A two-dimensional donor with Rashba and Dresselhaus couplings

In effective atomic units, H = ½p² + 2.5σ_xp_y − ½σ_yp_x − 1/r, with Pauli matrices σ. The Rashba and Dresselhaus constants are 1.5 and 1, with x along [110]. Enclose E, the second level with J_z = L_z + σ_z/2 ≡ 1/2 mod 2, in the 2D continuum.

Bounds are rounded outwards (lower ones down, upper ones up). Gaps and percentages come from the printed numbers.

Without the attraction, H₀ has the lowest band ½p² − √((2.5p_y)² + (½p_x)²). Its minimum is at |p| = 2.5, where the energy is E₀ = −2.5²/2 = −3.125.

Giving 0.105p² to the attraction puts its second level in this sector, n = 3/2, at −(2/9)/0.21. Then the band of H₀ − 0.105p² starts at −2.5²/1.58 = −625/158. Together, E ≥ −5.0139.

To prove E ≥ ε, show that H − ε has at most one negative eigenvalue. For a share t of the kinetic energy, write H − ε = [t(p² + λ²)/2 − 1/r] + W. The bracket is diagonal in the Sturmians, which are Coulomb functions with the common exponent λ and ⟨1/r⟩ = 1. Its entries are tλn − 1, with n = radial nodes + |m| + ½, so only the first few are negative. If W ≥ 0, then W ≥ WP(PWP)⁻¹PW for any projector P (Aronszajn), and with P on a few Sturmians that leaves a finite matrix.

Now P takes all Sturmians with n ≤ N. The upper bound is Rayleigh–Ritz's in the same shells, with its own λ, and both are checked in interval arithmetic.
N | functions | λ | t | lower | upper | gap/binding | seconds, given λ
3/2 | 4 | 3 | 0.15 | −4.5 | −0.2 | 18 | 0.008
5/2 | 9 | 3 | 0.12 | −4.10 | −1.5 | 11 | 0.008
9/2 | 25 | 2.5 | 0.091 | −3.78 | −2.67 | 4.7 | 0.009
13/2 | 49 | 2.5 | 0.07 | −3.59 | −3.07 | 2.2 | 0.01
19/2 | 100 | 2.5 | 0.052 | −3.48 | −3.267 | 0.91 | 0.02
27/2 | 196 | 2.5 | 0.042 | −3.394 | −3.337 | 0.24 | 0.04
39/2 | 400 | 2.5 | 0.037 | −3.3639 | −3.3573 | 0.028 | 0.2
49/2 | 625 | 2.5 | 0.036 | −3.36043 | −3.35959 | 0.0036 | 0.5
The binding energy obeys 0.23459 ≤ E₀ − E ≤ 0.23543, and relative gaps use its lower end. The earlier lower bound falls short of the best upper one by 705% (shared kinetic energy).

Keeping only the lowest angular momenta, at N = 27/2 and the same λ, with t searched afresh:
max abs(m) | its weight in ψ at N = 49/2 (uncertified) | lower | upper
0 | 0.0256 | −5.2 | −0.2
1 | 0.0596 | −4.4 | −2.0
2 | 0.0845 | −4.08 | −2.75
3 | 0.1196 | −3.86 | −3.04
4 | 0.1274 | −3.75 | −3.17

The best Ritz function's moments (uncertified) are ⟨1/r⟩ ≈ 0.484, ⟨r⟩ ≈ 2.97, ⟨σ_xp_y⟩ ≈ −2.49 and ⟨σ_yp_x⟩ ≈ 0.0427.

Other levels, bounded the same way:
sector | level | lower | upper | level − E ≥ | ≤
J_z ≡ 1/2 mod 2 | 1 | −5.15956 | −5.15952 | −1.79997 | −1.79909

Varying a factor on the coupling:
factor | E₀ | binding at least | at most
0.3 | −9/32 | 0.24978 | 0.24979
0.7 | −49/32 | 0.24010 | 0.24025
1 | −3.125 | 0.23459 | 0.23543